The head of the 1 ← 0 band of ²⁴Mg¹³C⁺

For the ⁴Σ⁻ state of ²⁴Mg¹³C⁺, with electron spin ignored, let ρ = r/(1.982 Å) > 0 be the scaled bond length and z = 1 − 1/ρ. At rotational quantum number J, in cm⁻¹,

H_J = 0.5089(−d²/dρ² + J(J + 1)/ρ²) + V, V = 198700z² − 210000z³ − 551000z⁴ − 1456000z⁵ + 7100000z⁶.

The constant B = 0.5089 belongs to the reduced mass 8.432 u. V was fitted to CCSD(T)/def2-TZVPP energies from 1.72 to 2.54 Å (rms error 10 cm⁻¹ about its unrounded minimum) and made to keep a single well outside that range; the rounded numbers define H_J.

Its eigenvalues are E(v, J), v = 0, 1, …. The R branch has lines R(J) = E(1, J + 1) − E(0, J). Find a J at which they stop rising and turn back, and prove it. All claims are about this model, not about experiment.

Bounds, including derived ones, are rounded outwards (lower ones down, upper ones up). Widths come from the rounded bounds, not all of which are printed.

An uncertified grid solution has rotational constants B₀ = 0.506326 and B₁ = 0.500992. With m = J + 1 the lines are then near 623.17 + 1.007318m − 0.005334m², highest at J ≈ 93.4. The centrifugal term −4Dm³, with D = 0.5089²/198700 = 1.30×10⁻⁶, moves this to 83.1, and the grid's own lines peak at J = 77. A proof needs opposite signs for

R(77) − R(76) = E(1, 78) − E(1, 77) − E(0, 77) + E(0, 76),
R(78) − R(77) = E(1, 79) − E(1, 78) − E(0, 78) + E(0, 77).

Upper bounds alone decide neither. Sharp lower bounds up to v = 1 need a rough one on v = 2. Sturm's theorem gives V ≥ 93700(z + 0.013)² − 31 on z < 1. This Kratzer potential has the exact levels 93700·1.013²·(1 − g/n²) − 31, with g = 93700/0.5089 = 184122.617 and n = v + ½ + √(g + (J + ½)²). Hence E(2, 76) ≥ 3990.9 (n = 438.361064), E(2, 77) ≥ 4065.1 (n = 438.537690), E(2, 78) ≥ 4140.1 (n = 438.716537) and E(2, 79) ≥ 4216 (n = 438.897602).

At J = 78, the 2 functions ρ^(600.5 + k) exp(−587ρ), k = 0, 1, have Ritz values θ = 3385.90, 3975.13, rounded up. The residuals (H − θᵢ)φᵢ of the Ritz vectors have the Gram matrix

G ≈ [217.0, −55.18; −55.18, 843.9].

The distances to 4140.1 are d = 754.2, 165.0. Lehmann's lower bounds are the eigenvalues of the matrix form of Temple's formula,

θᵢδᵢⱼ − Gᵢⱼ/√(dᵢdⱼ) ≈ [3385.61, 0.16; 0.16, 3970.00],

namely E(0, 78) ≥ 3385.61 and E(1, 78) ≥ 3970.00.

The table's first two rows take their upper bounds from ρ^600.5 to ρ^601.5, times exp(−587ρ), and each later row adds one power at either end. Widths of enclosures are relative to 2B = 1.0178, the spacing of lines near the band's origin. Bounds that are not printed are kept to 7 decimals. Lehmann's times leave out optimizing the Kratzer potential and the exponents.

lower bounds | width of E(0, 78) | width of E(1, 78) | R(77) − R(76) | R(78) − R(77) | time
Kratzer | 8860% | 25100% | [−346, 346] | [−346, 346] | 300 ms
Lehmann, 2 functions | 28% | 504% | [−6, 6] | [−6, 6] | 30 ms
Lehmann, 4 functions | 0.032% | 487% | [−5.0, 5.0] | [−5.0, 5.0] | 30 ms
Lehmann, 6 functions | 0.022% | 1.2% | [−0.005, 0.019] | [−0.024, 0.004] | 30 ms
Lehmann, 8 functions | 2.9×10⁻⁵% | 0.21% | [0.0055, 0.0096] | [−0.0113, −0.0067] | 40 ms
Lehmann, 10 functions | 9.8×10⁻⁶% | 0.0031% | [0.007658, 0.007717] | [−0.008905, −0.008835] | 50 ms
Lehmann, 12 functions | 9.8×10⁻⁶% | 0.00021% | [0.0076874, 0.0076914] | [−0.0088700, −0.0088652] | 60 ms

Both signs are first decided with 8 functions. The last row gives

J | E(0, J) | E(1, J + 1) | R(J)
76 | [3233.7541495, 3233.7541496] | [3899.0653829, 3899.0653846] | [665.3112333, 665.3112351]
77 | [3309.3070339, 3309.3070340] | [3974.6259565, 3974.6259586] | [665.3189225, 665.3189247]
78 | [3385.7765327, 3385.7765328] | [4051.0865875, 4051.0865900] | [665.3100547, 665.3100573]

So the R branch of ²⁴Mg¹³C⁺ turns back at J = 77, about 42.1 cm⁻¹ above the band's origin. The rigid estimate 93.4 is 16 lines too late, and the corrected one, 83.1, is 6 lines too late.

Gaps and ratios use the printed bounds unless stated. Intermediate decimals and uncertified values are each rounded from full precision.